Magnetization steps of spins 1 on a polyhedron of 20 triangles and 1 quadrilateral

All 13 sites have spin s = 1. H = Σ J Sᵢ·Sⱼ over 32 bonds:
J = 1 on the path 1–2–…–13, 1–3, 1–8, 1–9, 2–6, 2–7, 2–8, 3–5, 3–9, 4–9, 4–11, 5–11, 5–13, 6–12, 6–13, 7–12, 8–10, 8–12, 9–11, 10–12, 11–13
Bound the lowest energy E(S) of each total spin. With M the total Sᶻ, which M are provably the ground state's in H − hM?

Bounds on E(S) are rounded outwards (lower ones down, upper ones up), and the largest ε is rounded up. Gaps, steps and percentages come from the printed numbers.

The polarized state has E(13) = 32×1 = 32. A magnon Σ uᵢS⁻ᵢ lowers this by ε if εuᵢ = Σⱼ J sⱼ(uᵢ − uⱼ). Here Σⱼ J sⱼ is 4 on {1,4,7,10,13}, 5 on {2,3,5,6} and 6 on {8,9,11,12}, which leads to ε(ε − 4)(ε − 6)²(ε² − 9ε + 15)²(ε² − 15ε + 55)(ε³ − 15ε² + 71ε − 104) = 0. The largest ε is the top root of ε² − 15ε + 55, just under 8.6181. With each spin split into 2s spins 1/2, magnons are bosons whose hard cores and SᶻSᶻ repulsion (J > 0) only raise the energy, so E(13 − k) ≥ 32 − 8.6181k, and ε is the saturation field.

For S = 5, split H − 3M into solvable pieces and their symmetry images, whose minima add up to a lower bound. S(A) sums the spins on the sites A, and a ⊗ b → c gives the sizes of two spins and of their sum. M′ is a piece's own M:
  (47/240) S₂·S(3,6,8) is least at 1 ⊗ 3 → 2: (47/240)×(−4) = −47/60; likewise S₃·S(2,5,9), S₅·S(3,6,11) and S₆·S(2,5,12)
  (1/10) S₈·S(1,7,10) − (3/10)M′ is least at 1 ⊗ 3 → 2: (1/10)×(−4) − (3/10)×2 = −1; likewise S₉·S(1,4,10), S₁₁·S(4,10,13) and S₁₂·S(7,10,13)
  (1/48) S₈·S(2,9,12) is least at 1 ⊗ 3 → 2: (1/48)×(−4) = −1/12; likewise S₉·S(3,8,11), S₁₁·S(5,9,12) and S₁₂·S(6,8,11)
  (73/240) S(1,2,3)² − (133/120)M′ is least at spin 1: (73/240)×2 − (133/120)×1 = −1/2; likewise S(2,6,7)², S(3,4,5)² and S(5,6,13)²
  (47/240) S(1,2,8)² − (47/120)M′ is least at spin 0: (47/240)×0 − (47/120)×0 = 0 [8 images]
  (61/240) S(1,8,9)² − (61/120)M′ is least at spin 0: (61/240)×0 − (61/120)×0 = 0; likewise S(4,9,11)², S(7,8,12)² and S(11,12,13)²
  (9/40) S(8,9,10)² − (9/20)M′ is least at spin 0: (9/40)×0 − (9/20)×0 = 0; likewise S(8,10,12)², S(9,10,11)² and S(10,11,12)²
Bonds in several pieces get their full J: 73/120 + 47/120 = 1 on 1–2; 61/120 + 47/120 + 1/10 = 1 on 1–8; 73/120 + 2×47/240 = 1 on 2–3; 2×47/120 + 47/240 + 1/48 = 1 on 2–8; 61/120 + 9/20 + 2×1/48 = 1 on 8–9; 2×9/20 + 1/10 = 1 on 8–10 (and bonds equivalent by symmetry). The pieces' fields total 133/120 + 61/120 + 2×47/120 + 2×3/10 = 3 on 1, 4, 7, 13; 2×133/120 + 2×47/120 = 3 on 2, 3, 5, 6; 2×61/120 + 2×9/20 + 2×47/120 + 3/10 = 3 on 8, 9, 11, 12; 4×9/20 + 4×3/10 = 3 on 10. Subtract the squares' s(s+1) terms, 141/5. The sum is −4×47/60 − 4×1 − 4×1/12 − 4×1/2 − 141/5 = −113/3, so at M = S, E(S) ≥ −113/3 + 3S.

A moment bound minimizes ⟨H⟩ requiring only ⟨O†O⟩ ≥ 0 for spin polynomials O of a given degree, and that S² acts as S(S+1) in the moments used. From degree 2 it also uses two facts about a sector's lowest state: ⟨[H, Sᵢ·Sⱼ×Sₖ]⟩ = 0, and ⟨[O, [H, O]]⟩ ≥ 0 for O = Σ c Sᵢ·Sⱼ. At S = 5 the sizes are 16 (<0.1 s) and 461 (0.7 s) moments. Certified bounds on E(S), with the pieces retuned for each S:
S | multiplets | magnons ≥ | pieces ≥ | degree 1 ≥ | degree 2 ≥ | trial ≤
12 | 12 | 23.381 | 23.000 | 5.736 | 23.240 | 23.382
11 | 78 | 14.763 | 14.239 | −1.519 | 15.275 | 15.497
10 | 351 | 6.145 | 6.000 | −8.017 | 8.076 | 8.350
9 | 1209 | −2.473 | −1.500 | −13.759 | 1.640 | 1.945
8 | 3354 | −11.091 | −7.500 | −18.747 | −4.036 | −3.711
7 | 7722 | −19.709 | −13.500 | −22.979 | −8.956 | −8.614
6 | 15,015 | −28.327 | −18.500 | −26.456 | −13.116 | −12.765
5 | 24,882 | −36.945 | −22.667 | −29.178 | −16.509 | −16.174
4 | 35,178 | −45.563 | −25.667 | −31.142 | −19.034 | −18.559
3 | 42,042 | −54.181 | −28.667 | −32.347 | −20.755 | −20.229
2 | 41,262 | −62.800 | −30.667 | −32.784 | −21.724 | −21.160
1 | 30,537 | −71.418 | −32.667 | −32.428 | −21.952 | −21.374
0 | 11,298 | −80.036 | −33.000 | −30.627 | −21.453 | −20.856

Relative to the spectrum's width, about 32 + 21.374 = 53.374, the worst gaps to the trial energies are 111% for magnons (at S = 0), 23% for pieces (at S = 0), 33% for degree 1 (at S = 12) and 1.1% for degree 2 (at S = 0).

M = S is lowest wherever its trial energy − hS is below the lower bound − hS′ of every other spin S′. That proves these steps below saturation:
  M = 5 between h = −16.174 + 19.034 = 2.86 and −13.116 + 16.174 = 3.058
  M = 6 between h = −12.765 + 16.509 = 3.744 and −8.956 + 12.765 = 3.809
  M = 7 between h = −8.614 + 13.116 = 4.502 and −4.036 + 8.614 = 4.578
  M = 8 between h = −3.711 + 8.956 = 5.245 and 1.64 + 3.711 = 5.351
  M = 9 between h = 1.945 + 4.036 = 5.981 and 8.076 − 1.945 = 6.131
  M = 10 between h = 8.35 − 1.64 = 6.71 and 15.275 − 8.35 = 6.925
  M = 11 between h = 15.497 − 8.076 = 7.421 and 23.381 − 15.497 = 7.884
  M = 12 between h = 23.382 − 15.275 = 8.107 and 32 − 23.382 = 8.618
The widest of these, at 12/13 of the full M, spans 5.9% of the saturation field. The table leaves M = 0, 1, 2, 3 and 4 undecided.